Magnetization curves of an Ising model on the simple cubic lattice, with J₁, J₂ and J₃

The infinite simple cubic lattice consists of the integer points (x, y, z), with metric R² = x² + y² + z². Each site has a spin σ = ±1, and H = Σ J σᵢσⱼ, counting each pair once, with couplings labelled by symmetry class.

class | R² | example | pairs per site
1 | 1 | (0,0,0) to (1,0,0) | 3
2 | 2 | (0,0,0) to (1,1,0) | 6
3 | 3 | (0,0,0) to (1,1,1) | 4

Bound the least energy per site E₀ at each magnetization M from 0 to 1, for (J₁, J₂, J₃) = (6, 1, −1), (8, 5, 1), (8, 5, 3), (5, 1, 1) and (6, 2, 1).

With spatial averages M = ⟨σ⟩ and C = ⟨σᵢσⱼ⟩, the energy per site is E = 3J₁C₁ + 6J₂C₂ + 4J₃C₃. An inequality that holds in every state of a small cluster can be averaged over all the cluster's symmetry images. That makes it a linear constraint on these moments in any configuration, periodic or not. Below, a, b, c, … are the values on a cluster's sites, in order, and brackets give the classes of their pairs. Coexisting domains of two structures attain the chord between their points (M, E). Kanamori's method proves a chord to be E₀ by writing E minus the chord as a sum of nonnegative terms.

For (6, 1, −1), E = 18C₁ + 6C₂ − 4C₃. A search of periodic cells suggests these structures, with moments (M, C₁, C₂, C₃):
I: σ = −1 only where y + z ≡ 0 mod 2 (2-site cell); (0, −1/3, −1/3, 1); E = −12
II: σ = −1 only at (0,0,0), with periods (1,1,1), (1,−1,1), (−1,1,1) (4-site cell); (1/2, 0, 0, 1); E = −4
III: σ = +1 everywhere; (1, 1, 1, 1); E = 20

On the right triangle a (0,0,0), b (1,1,0), c (0,0,1) [ac in class 1; ab in 2; bc in 3], ⟨(a−b+c)²⟩ = 3 + 2C₁ − 2C₂ − 2C₃ ≥ 1, as the sum is odd, so L₁ = 1 + C₁ − C₂ − C₃ ≥ 0.
On the square a (0,0,0), b (1,0,0), c (0,1,0), d (1,1,0) [ab, ac, bd, cd in 1; ad, bc in 2], ⟨(a+b+c+d−1)²⟩ = 5 − 8M + 8C₁ + 4C₂ ≥ 1, so L₂ = 1 − 2M + 2C₁ + C₂ ≥ 0.
Chord I–II is exact, as E − (16M − 12) = 2L₁ + 8L₂ + 2(1 − C₃) ≥ 0.
On (0,0,0), (1,1,0) [in class 2], L₃ = ⟨(1−a)(1−b)⟩ = 1 − 2M + C₂ ≥ 0.
On (0,0,0), (1,0,0) [in class 1], L₄ = ⟨(1−a)(1−b)⟩ = 1 − 2M + C₁ ≥ 0.
Chord II–III is exact, as E − (48M − 28) = 4L₁ + 10L₃ + 14L₄ ≥ 0.

So in a field, with energy E − hM, M = 0 for 0 < h < 16, M = 1/2 for 16 < h < 48 and M = 1 for h > 48. A linear program at fixed M also bounds E₀, starting from the range that the one-site moment leaves each term alone (Fréchet's inequalities). The table gives its bound at the M of I and II as larger clusters are admitted, and the worst gap there, relative to the 12 by which I beats a random arrangement with the same M, which has E = 0.

M | 0 | 1/2 | gap
each term alone (Fréchet) | −28 | −4 | 133%
plus L on ≤ 3 sites | −28 | −4 | 133%
plus L on ≤ 4 sites | −12 | −4 | 0

For (8, 5, 1), E = 24C₁ + 30C₂ + 4C₃. The candidates are:
I: M = 0, E = −14
IV: σ = −1 only at (0,0,0), (0,1,0), (1,0,1), with periods (2,0,0), (0,2,0), (0,0,2) (8-site cell); (1/4, −1/6, −1/6, 1/2); E = −7
II: M = 1/2, E = 4
V: σ = −1 only at (0,0,0), with periods (2,0,0), (0,2,0), (0,0,2) (8-site cell); (3/4, 1/2, 1/2, 1/2); E = 29
III: M = 1, E = 58

On the regular tetrahedron a (0,0,0), b (1,1,0), c (1,0,1), d (0,1,1) [all pairs in class 2], ⟨(a+b+c+d−1)²⟩ = 5 − 8M + 12C₂ ≥ 1, so L₅ = 1 − 2M + 3C₂ ≥ 0.
On the cube a (0,0,0), b (1,0,0), c (0,1,0), d (1,1,0), e (0,0,1), f (1,0,1), g (0,1,1), k (1,1,1) [ab, ac, ae, bd, bf, cd, cg, dk, ef, eg, fk, gk in 1; ad, af, ag, bc, be, bk, ce, ck, df, dg, ek, fg in 2; ak, bg, cf, de in 3], ⟨(a+b+c+d+e+f+g+k−1)²⟩ = 9 − 16M + 24C₁ + 24C₂ + 8C₃ ≥ 1, so L₆ = 1 − 2M + 3C₁ + 3C₂ + C₃ ≥ 0.
Chord I–IV is exact, as E − (28M − 14) = 6L₂ + 4L₅ + 4L₆ ≥ 0.
On the sites of L₆, ⟨(a+b+c+d+e+f+g+k−3)²⟩ = 17 − 48M + 24C₁ + 24C₂ + 8C₃ ≥ 1, so L₇ = 2 − 6M + 3C₁ + 3C₂ + C₃ ≥ 0.
Chord IV–II is exact, as E − (44M − 18) = 6L₂ + 4L₅ + 4L₇ ≥ 0.
On the sites of L₆, ⟨(a+b+c+d+e+f+g+k−5)²⟩ = 33 − 80M + 24C₁ + 24C₂ + 8C₃ ≥ 1, so L₈ = 4 − 10M + 3C₁ + 3C₂ + C₃ ≥ 0.
Chord II–V is exact, as E − (100M − 46) = 18L₃ + 12L₄ + 4L₈ ≥ 0.
On (0,0,0), (1,1,1) [in class 3], L₉ = ⟨(1−a)(1−b)⟩ = 1 − 2M + C₃ ≥ 0.
Chord V–III is exact, as E − (116M − 58) = 30L₃ + 24L₄ + 4L₉ ≥ 0.
So M = 0 for 0 < h < 28, M = 1/4 for 28 < h < 44, M = 1/2 for 44 < h < 100, M = 3/4 for 100 < h < 116 and M = 1 for h > 116. At M = 0 the linear program's bound, with Fréchet's inequalities always kept, drops from −14 to −18 without L₅ and −18 without L₆. No other single L matters there.

For (8, 5, 3), E = 24C₁ + 30C₂ + 12C₃. The candidates are:
VI: σ = −1 only where z ≡ 0 mod 2 (2-site cell); (0, 1/3, −1/3, −1); E = −14
VII: σ = −1 only at (0,0,0), (1,0,0), (0,0,1), with periods (2,0,0), (0,2,0), (0,0,2) (8-site cell); (1/4, 1/6, −1/6, −1/2); E = −7
VIII: σ = −1 only at (0,0,0), with periods (1,0,0), (0,2,0), (0,0,2) (4-site cell); (1/2, 1/3, 0, 0); E = 8
V: M = 3/4, E = 33
III: M = 1, E = 66

Chord VI–VII is exact, as E − (28M − 14) = 2L₅ + 8L₆ + 4L₉ ≥ 0.
Chord VII–VIII is exact, as E − (60M − 22) = 2L₅ + 8L₇ + 4L₉ ≥ 0.
Chord VIII–V is exact, as E − (100M − 42) = 6L₃ + 8L₈ + 4L₉ ≥ 0.
Chord V–III is exact, as E − (132M − 66) = 30L₃ + 24L₄ + 12L₉ ≥ 0.
So M = 0 for 0 < h < 28, M = 1/4 for 28 < h < 60, M = 1/2 for 60 < h < 100, M = 3/4 for 100 < h < 132 and M = 1 for h > 132. At M = 0 the linear program's bound drops from −14 to −18 without L₅ and −22 without L₆. No other single L matters there.

For (5, 1, 1), E = 15C₁ + 6C₂ + 4C₃. The candidates are:
IX: σ = −1 only where x + y + z ≡ 0 mod 2 (2-site cell, rock-salt order); (0, −1, 1, −1); E = −13
X: σ = −1 only at (0,0,0), (1,1,0), (1,0,1), with periods (2,0,0), (0,2,0), (0,0,2) (8-site cell); (1/4, −1/2, 1/2, −1/2); E = −13/2
XI: σ = −1 only where 2x + 2y + z ≡ 0 mod 4 (4-site cell); (1/2, 0, 1/3, 0); E = 2
V: M = 3/4, E = 25/2
III: M = 1, E = 25

Chord IX–X is exact, as E − (26M − 13) = 9L₄ + 2L₆ + 2L₉ ≥ 0.
Chord X–XI is exact, as E − (34M − 15) = 9L₄ + 2L₇ + 2L₉ ≥ 0.
Chord XI–V is exact, as E − (42M − 19) = 9L₄ + 2L₈ + 2L₉ ≥ 0.
Chord V–III is exact, as E − (50M − 25) = 6L₃ + 15L₄ + 4L₉ ≥ 0.
So M = 0 for 0 < h < 26, M = 1/4 for 26 < h < 34, M = 1/2 for 34 < h < 42, M = 3/4 for 42 < h < 50 and M = 1 for h > 50.

For (6, 2, 1), E = 18C₁ + 12C₂ + 4C₃. The candidates are:
IX: M = 0, E = −10
X: M = 1/4, E = −5
II: M = 1/2, E = 4
V: M = 3/4, E = 17
III: M = 1, E = 34

Chord IX–X is exact, as E − (20M − 10) = 6L₄ + 4L₆ ≥ 0.
Chord X–II is exact, as E − (36M − 14) = 6L₄ + 4L₇ ≥ 0.
Chord II–V is exact, as E − (52M − 22) = 6L₄ + 4L₈ ≥ 0.
Chord V–III is exact, as E − (68M − 34) = 12L₃ + 18L₄ + 4L₉ ≥ 0.
So M = 0 for 0 < h < 20, M = 1/4 for 20 < h < 36, M = 1/2 for 36 < h < 52, M = 3/4 for 52 < h < 68 and M = 1 for h > 68. At M = 0 the linear program's bound drops from −10 to −12 without L₆. No other single L matters there.

The searches whose results were kept took 0.05 s, with candidate clusters and inequalities already listed.